Which solvable potential comes closest to a donor with a Gaussian central cell?

In the continuum in three dimensions, H = −½∇² + V(r) in atomic units, with V(r) = −1/r − 2e^(−r²). With n radial nodes, bound the levels (n = 0, ℓ = 0), (n = 0, ℓ = 1), (n = 1, ℓ = 0) and (n = 1, ℓ = 1) by pointwise comparison with solvable potentials. Errors, in brackets, are relative to the binding energy.

Bounds are rounded outwards (lower ones down, upper ones up). Errors and the gap come from the printed numbers.

Let U be V plus the centrifugal term. If U − W ≥ c everywhere, min–max puts each level above c plus W's level, and U − W ≤ c puts it below. Each c is proved in interval arithmetic, for rounded parameters. Only some of the forms tried are listed. On each side the last is the best, leaving aside any that barely improves on a simpler one. Errors are measured from the middle of the node count's interval.

For n = 0, ℓ = 0, U = −1/r − 2e^(−r²), and a validated node count gives −1.314 < E < −1.313.
- The Coulomb form, W = ½[s(s − 1)/r² − b/r], has the level ½[−b²/(2n + 2s)²]. With s = 1 and b = 3.27: W = −1.635/r and U − W ≥ −0.338, tightest at r ≈ 0.61. Adding ½[−(3.27/2)²] ≈ −1.337 gives E ≥ −1.68 (28%).
- The Pöschl–Teller form, W = ½[α²s(s − 1)/sinh²(αr) − α²b(b + 1) sech²(αr)], has the level ½[−α²(b − s − 2n)²] if b > s + 2n. With α = 1.4, s = 0.76 and b = 1.64: W = −0.178752/sinh²(1.4r) − 4.243008 sech²(1.4r) and U − W ≥ −0.774, tightest at r ≈ 0.20 and 0.98. Adding ½[−(1.4·0.88)²] ≈ −0.759 gives E ≥ −1.54 (17%).
- From below, the search found no gain from moving s away from 1 in the Coulomb form.
- Pöschl–Teller, with α = 1.1, s = 1 and b = 2.29: W = −4.5581305 sech²(1.1r) and U − W ≤ 0, tightest at r ≈ 0.70 and ∞. Adding ½[−(1.1·1.29)²] ≈ −1.007 gives E ≤ −1.00 (24%).
- Kratzer, with s = 1.37 and b = 5.21: W = 0.25345/r² − 2.605/r and U − W ≤ 0.75, tightest at r ≈ 0.35 and 1.6. Adding ½[−(5.21/2.74)²] ≈ −1.808 gives E ≤ −1.05 (20%).
- The trigonometric Rosen–Morse form, W = ½[s(s − 1)α²/sin²(αr) − bα cot(αr)], has the level ½[−b²/(2n + 2s)² + α²(n + s)²] inside a wall at π/α. With α = 1.1, s = 1.12 and b = 3.09: W = 0.081312/sin²(1.1r) − 1.6995 cot(1.1r) and U − W ≤ −0.955, tightest at r ≈ 0.26 and 1.1. Adding ½[1.232² − (3.09/2.24)²] ≈ −0.193 gives E ≤ −1.14 (13%).
The gap is 30%. This is how far the two best curves lie from U:
r | 0.19 | 0.42 | 0.8 | 1.4 | 2.1
probability inside r | 2% | 15% | 50% | 87% | 98%
Pöschl–Teller, below | 0.006 | 0.236 | 0.041 | 0.117 | 0.323
trigonometric Rosen–Morse, above | 0.113 | 0.099 | 0.082 | 0.070 | 1.244

For n = 0, ℓ = 1, U = −1/r − 2e^(−r²) + 1/r², and a validated node count gives −0.1574 < E < −0.1573.
- Pöschl–Teller, with α = 0.91, s = 1.59 and b = 1.7: W = 0.388420305/sinh²(0.91r) − 1.9004895 sech²(0.91r) and U − W ≥ −0.1975, tightest at r ≈ 0.86 and 3.1. Adding ½[−(0.91·0.11)²] ≈ −0.0050 gives E ≥ −0.203 (29%).
- The Eckart form, W = ½[s(s − 1)α²/sinh²(αr) − bα coth(αr)], has the level ½[−b²/(2n + 2s)² − α²(n + s)²] if b > 2α(n + s)². With α = 0.61, s = 2 and b = 5.65: W = 0.3721/sinh²(0.61r) − 1.72325 coth(0.61r) and U − W ≥ 1.546, tightest at r ≈ 1.0 and 3.5. Adding ½[−(5.65/4)² − 1.22²] ≈ −1.7418 gives E ≥ −0.196 (25%).
- The oscillator form, W = ½[s(s − 1)/r² + b²r²], has the level ½[b(4n + 2s + 1)]. With s = 2 and b = 0.0644: W = 1/r² + 0.00207368r² and U − W ≤ −0.2409, tightest at r ≈ 6.2. Adding ½[0.0644·5] ≈ 0.1610 gives E ≤ −0.079 (50%).
- Pöschl–Teller, with α = 0.16, s = 2 and b = 4.71: W = 0.0256/sinh²(0.16r) − 0.34424448 sech²(0.16r) and U − W ≤ 0.0001, tightest at r ≈ 4.9 and ∞. Adding ½[−(0.16·2.71)²] ≈ −0.0940 gives E ≤ −0.093 (41%).
- Coulomb, with s = 2 and b = 2: W = 1/r² − 1/r and U − W ≤ 0, tightest at r = ∞. Adding ½[−(2/4)²] ≈ −0.1250 gives E ≤ −0.125 (21%).

For n = 1, ℓ = 0, U = −1/r − 2e^(−r²), and a validated node count gives −0.1683 < E < −0.1682.
- Pöschl–Teller, with α = 0.88, s = 0.69 and b = 2.82: W = −0.08282208/sinh²(0.88r) − 4.17107328 sech²(0.88r) and U − W ≥ −0.2524, tightest at r ≈ 0.22 and 3.3. Adding ½[−(0.88·0.13)²] ≈ −0.0065 gives E ≥ −0.259 (54%).
- Eckart, with α = 0.42, s = 1 and b = 4.91: W = −1.0311 coth(0.42r) and U − W ≥ 0.8551, tightest at r ≈ 0.92 and 4.1. Adding ½[−(4.91/4)² − 0.84²] ≈ −1.1062 gives E ≥ −0.252 (50%).
- Coulomb, with s = 1 and b = 2: W = −1/r and U − W ≤ 0, tightest at r = ∞. Adding ½[−(2/4)²] ≈ −0.1250 gives E ≤ −0.125 (26%).

For n = 1, ℓ = 1, U = −1/r − 2e^(−r²) + 1/r², and a validated node count gives −0.06501 < E < −0.06500.
- Pöschl–Teller, with α = 0.32, s = 0.94 and b = 3.22: W = −0.00288768/sinh²(0.32r) − 0.69572608 sech²(0.32r) and U − W ≥ −0.09306, tightest at r ≈ 0.92 and 7.7. Adding ½[−(0.32·0.28)²] ≈ −0.00401 gives E ≥ −0.0971 (49%).
- Kratzer, with s = 1.18 and b = 1.68: W = 0.1062/r² − 0.84/r and U − W ≥ −0.00717, tightest at r ≈ 1.1 and 11. Adding ½[−(1.68/4.36)²] ≈ −0.07424 gives E ≥ −0.0815 (25%).
- Eckart, with α = 0.094, s = 1.42 and b = 2.15: W = 0.0026348952/sinh²(0.094r) − 0.10105 coth(0.094r) and U − W ≥ 0.04497, tightest at r ≈ 1.0 and 9.2. Adding ½[−(2.15/4.84)² − 0.22748²] ≈ −0.12454 gives E ≥ −0.0796 (22%).
- Oscillator, with s = 2 and b = 0.0111: W = 1/r² + 0.000061605r² and U − W ≤ −0.07464, tightest at r ≈ 20. Adding ½[0.0111·9] ≈ 0.04995 gives E ≤ −0.0246 (62%).
- Pöschl–Teller, with α = 0.053, s = 2 and b = 8.64: W = 0.002809/sinh²(0.053r) − 0.1169802432 sech²(0.053r) and U − W ≤ 0.00003, tightest at r ≈ 15 and ∞. Adding ½[−(0.053·4.64)²] ≈ −0.03024 gives E ≤ −0.0302 (54%).
- Coulomb, with s = 2 and b = 2: W = 1/r² − 1/r and U − W ≤ 0, tightest at r = ∞. Adding ½[−(2/6)²] ≈ −0.05556 gives E ≤ −0.0555 (15%).

By these comparisons, the step from (n = 1, ℓ = 0) up to (n = 0, ℓ = 1) is between −0.08 and 0.13, which leaves their order open.